Stability against breakup of charges (+3, −1, −2, −1) of masses (∞, 5, 3, 1) in a plane

Four point charges move in a continuous plane, with H = Σ pᵢ²/2mᵢ + Σᵢ<ⱼ qᵢqⱼ/rᵢⱼ and ħ = 1. Particles 1 to 4 have charges +3, −1, −2, −1 and masses ∞, 5, 3, 1. E is the bottom of the spectrum. Labels such as 12 name groups of particles. Is there a bound state, and by how much?

All bounds are rounded outwards (lower ones down, upper ones up). Percentages come from the printed numbers and, except the first trial function's, are rounded down.

By the HVZ theorem the continuum starts at the lowest breakup into two fragments. A trial energy proves binding only against lower bounds on those. A fragment with no attraction counts as 0, and a pair with attraction −g/r and ν = 1/mᵢ + 1/mⱼ has −2g²/ν. Triples are bounded below by a verified local energy (Barta) or by their pairs. Upper bounds come from Gaussians or from their own breakups. Rounded outwards:
12: g = 3, ν = 0.2, energy −90
13: g = 6, ν = 1/3, energy −216
14: g = 3, ν = 1, energy −18
123: [−241.306, −240.241], at least 11% below its pair 13
124: [−98.661, −98.467], at least 9.4% below its pair 12
134: [−218.758, −218.176], at least 1.0% below its pair 13

The breakups are:
fragments | their charges | energy
123 + 4 | 0, −1 | [−241.306, −240.241]
134 + 2 | 0, −1 | [−218.758, −218.176]
13 + 24 | +1, −2 | −216
124 + 3 | +1, −2 | [−98.661, −98.467]
12 + 34 | +2, −3 | −90
14 + 23 | +2, −3 | −18
234 + 1 | −4, +3 | 0
The lowest is 123 + 4.

A first trial function is exp(−Σ aᵢⱼrᵢⱼ²), with a₁₂ = 75, a₁₃ = 490, a₁₄ = 0.095 and the rest zero. Its kinetic energy is Σaν ≈ (75 × 0.2 + 490 × 1/3 + 0.095 × 1) ≈ 178.4. Each ⟨1/r⟩ is √(2π/Ω), where Ω is the pair's resistance in a network of conductances aᵢⱼ: Ω₁₂ = 0.01333, Ω₁₃ = 0.002041, Ω₁₄ = 10.53, Ω₂₃ = 0.01537, Ω₂₄ = 10.54, Ω₃₄ = 10.53. The potential energy is −3 × 21.71 − 6 × 55.48 − 3 × 0.7725 + 2 × 20.22 + 0.7721 + 2 × 0.7725 ≈ −357.6. The total, about −179.2, is 26% short of −241.306.

Sums of such Gaussians, with every aᵢⱼ locally optimized as a random search adds terms, under a growing cap on their widths, give in ball arithmetic the upper bounds U. Margins are relative, and rounded down.
Gaussians | U | margin below −241.306 | below −240.241 (no proof) | seconds
1 | −179.5 | −25.7% | −25.3% | 0.04
3 | −224.1 | −7.14% | −6.72% | 0.2
8 | −237.6 | −1.54% | −1.10% | 0.4
20 | −240.056 | −0.519% | −0.0771% | 0.9
60 | −240.250 | −0.438% | 0.00374% | 1.9
200 | −240.253 | −0.437% | 0.00499% | 6.1

The best U is 0.012 below the fragments' own upper bound, but two upper bounds prove nothing. Binding stays unproved until 123 + 4 can be shown to lie above −240.253. A separate splitting of H into triples gives E ≥ −242.21, so the binding energy is at most 1.97.

In the last trial state (⟨1/r⟩ is rounded so as to raise the energy, and ⟨r⟩ is uncertified):
pairs | qᵢqⱼ | ⟨1/r⟩ | ⟨r⟩ | ⟨r⟩ of the pair alone
12 | −3 | 42.017 | 0.0529 | 0.0333
13 | −6 | 67.973 | 0.0301 | 0.0278
14 | −3 | 0.10632 | 14.8 | 0.167
23 | +2 | 26.693 | 0.0652 | –
24 | +1 | 0.10622 | 14.8 | –
34 | +2 | 0.10627 | 14.8 | –